Moment bounds for a linear trimer of face-sharing t₂g ions with five electrons

The cluster has nine orbitals and five electrons, with model parameters in eV:
- ions A, B and C: orbitals a, e and e′ at ε = 0, with e and e′ raised by 0.5; U = 1.5, J = 0.3
Each atom has Σ εᵢnᵢ + U Σ nᵢ↑nᵢ↓, plus Kanamori's (U − 5J/2)nᵢnⱼ − 2J Sᵢ·Sⱼ + J(c†ᵢ↑c†ᵢ↓cⱼ↓cⱼ↑ + h.c.) for each pair of its orbitals. The hopping −t Σσ (c†ᵢσ cⱼσ + h.c.) has t = 0.4 for A(a)–B(a) and B(a)–C(a); t = −0.1 for A(e)–B(e), A(e′)–B(e′), B(e)–C(e) and B(e′)–C(e′).

E(S) is this finite model's lowest energy with total spin S, measured from 2.2 eV, the rounded minimum without hopping. Do high-degree operators on single atoms or bilinears between atoms give the better lower bound?

Bounds are rounded outwards (lower ones down, upper ones up). Gaps and percentages come from the printed numbers.

Writing n(s) for n electrons with spin s, the interacting atoms have these lowest energies at and near their fillings:
- A, B and C: 0(0) at 0; 1(1/2) at 0; 2(0) at 1.374; 2(1) at 1.1; 3(1/2) at 3.417; 3(3/2) at 2.8

Without hopping, a lowest state has 1(1/2) on A, 2(1) on B and 2(1) on C, at 1.1 + 1.1. With it, numerical eigenvectors give E(1/2) ≤ −0.5985, E(3/2) ≤ −0.6384 and E(5/2) ≤ −0.1863. For certified lower bounds we minimize ⟨H⟩ over symmetric moments that make ⟨X†Y⟩ positive semidefinite for X and Y in one list for the whole cluster, in a state annihilated by Σnᵢ − 5, by the total Sᶻ − S and S⁺, and by operators that lead to an impossible sector. The list always has 1, c, c† and the bilinears within each atom.

One route adds the bilinears between atoms, which gives the D, Q and G conditions. The other makes each interacting atom's density matrix positive, and adds the spin-½ parts of its cubic operators c†cc and quintic ones c†c†ccc, with adjoints, in which just one orbital, a hopping one, appears an odd number of times. For example, with A's orbitals numbered in order, the commutator of c₁↑ with that atom's energy is 1.5n₁↓c₁↑ + 0.6n₂↑c₁↑ + 0.9n₂↓c₁↑ − 0.3S⁻₂c₁↓ + 0.3c†₁↓c₂↓c₂↑ + 0.6n₃↑c₁↑ + 0.9n₃↓c₁↑ − 0.3S⁻₃c₁↓ + 0.3c†₁↓c₃↓c₃↑. Sets that were too large or didn't converge for S = 3/2 are left out.

constraints | moments for each S | seconds | E(1/2) ≥ | E(3/2) ≥ | E(5/2) ≥ | gap/|E(3/2)|
atomic density matrices | 227, 227, 227 | 0.8 | −1.415 | −1.380 | −0.349 | 116%
those + cubic | 529, 529, 529 | 3.7 | −0.848 | −0.739 | −0.2657 | 16%
those + cubic + quintic | 3567, 3567, 3567 | 524 | −0.807 | −0.7022 | −0.2479 | 10%
DQG | 391, 391, 391 | 1.9 | −0.738 | −0.6865 | −0.2432 | 7.5%
DQG + atomic density matrices | 467, 467, 467 | 2.4 | −0.733 | −0.6865 | −0.2293 | 7.5%

For the quartet, which hopping takes down to −0.638 eV, the atomic route leaves 1.3 times the gap that DQG does. The trial states put the doublet 39.9 meV above the quartet, but the best bracket on E(1/2) is 134.5 meV wide, so the table doesn't prove that order. These are some uncertified optimal moments for S = 3/2, each rounded on its own, where a hop is Σσ (c†c + h.c.).

mean of | first row | with cubic | DQG | last row | trial state, symmetrized
electrons in A(a) | 1.000 | 0.969 | 0.985 | 0.985 | 0.990
electrons in A(e) | 0.367 | 0.372 | 0.352 | 0.352 | 0.366
electrons in B(a) | 1.000 | 0.921 | 0.994 | 0.994 | 1.008
electrons in B(e) | 0.266 | 0.326 | 0.313 | 0.313 | 0.274
spin squared on A | 1.667 | 1.507 | 1.411 | 1.411 | 1.471
spin squared on B | 1.416 | 1.200 | 1.158 | 1.158 | 1.080
hop A(a)–B(a) | 1.411 | 1.065 | 1.036 | 1.036 | 1.065
hop A(e)–B(e) | −0.625 | −0.559 | −0.485 | −0.485 | −0.483
spin product of A and B | −0.334 | −0.192 | −0.299 | −0.299 | −0.335

Scaling every hopping changes the comparison as follows.

S | factor | E(S) ≤ | with cubic | gap | DQG | gap
1/2 | 0.25 | −0.0583 | −0.1226 | 110% | −0.160 | 174%
1/2 | 0.5 | −0.1859 | −0.326 | 75% | −0.311 | 67%
1/2 | 2 | −1.7219 | −2.107 | 22% | −1.849 | 7.4%
1/2 | 4 | −4.3217 | −4.867 | 13% | −4.438 | 2.7%
3/2 | 0.25 | −0.0592 | −0.0986 | 67% | −0.1275 | 115%
3/2 | 0.5 | −0.1949 | −0.2679 | 37% | −0.2549 | 31%
3/2 | 2 | −1.8285 | −1.936 | 5.9% | −1.8574 | 1.6%
3/2 | 4 | −4.4996 | −4.5914 | 2.0% | −4.5126 | 0.29%
5/2 | 0.25 | −0.0384 | −0.0485 | 26% | −0.0572 | 49%
5/2 | 0.5 | −0.0825 | −0.0989 | 20% | −0.1035 | 25%
5/2 | 2 | −0.9639 | −1.0197 | 5.8% | −0.9856 | 2.3%
5/2 | 4 | −2.6021 | −2.6724 | 2.7% | −2.6210 | 0.73%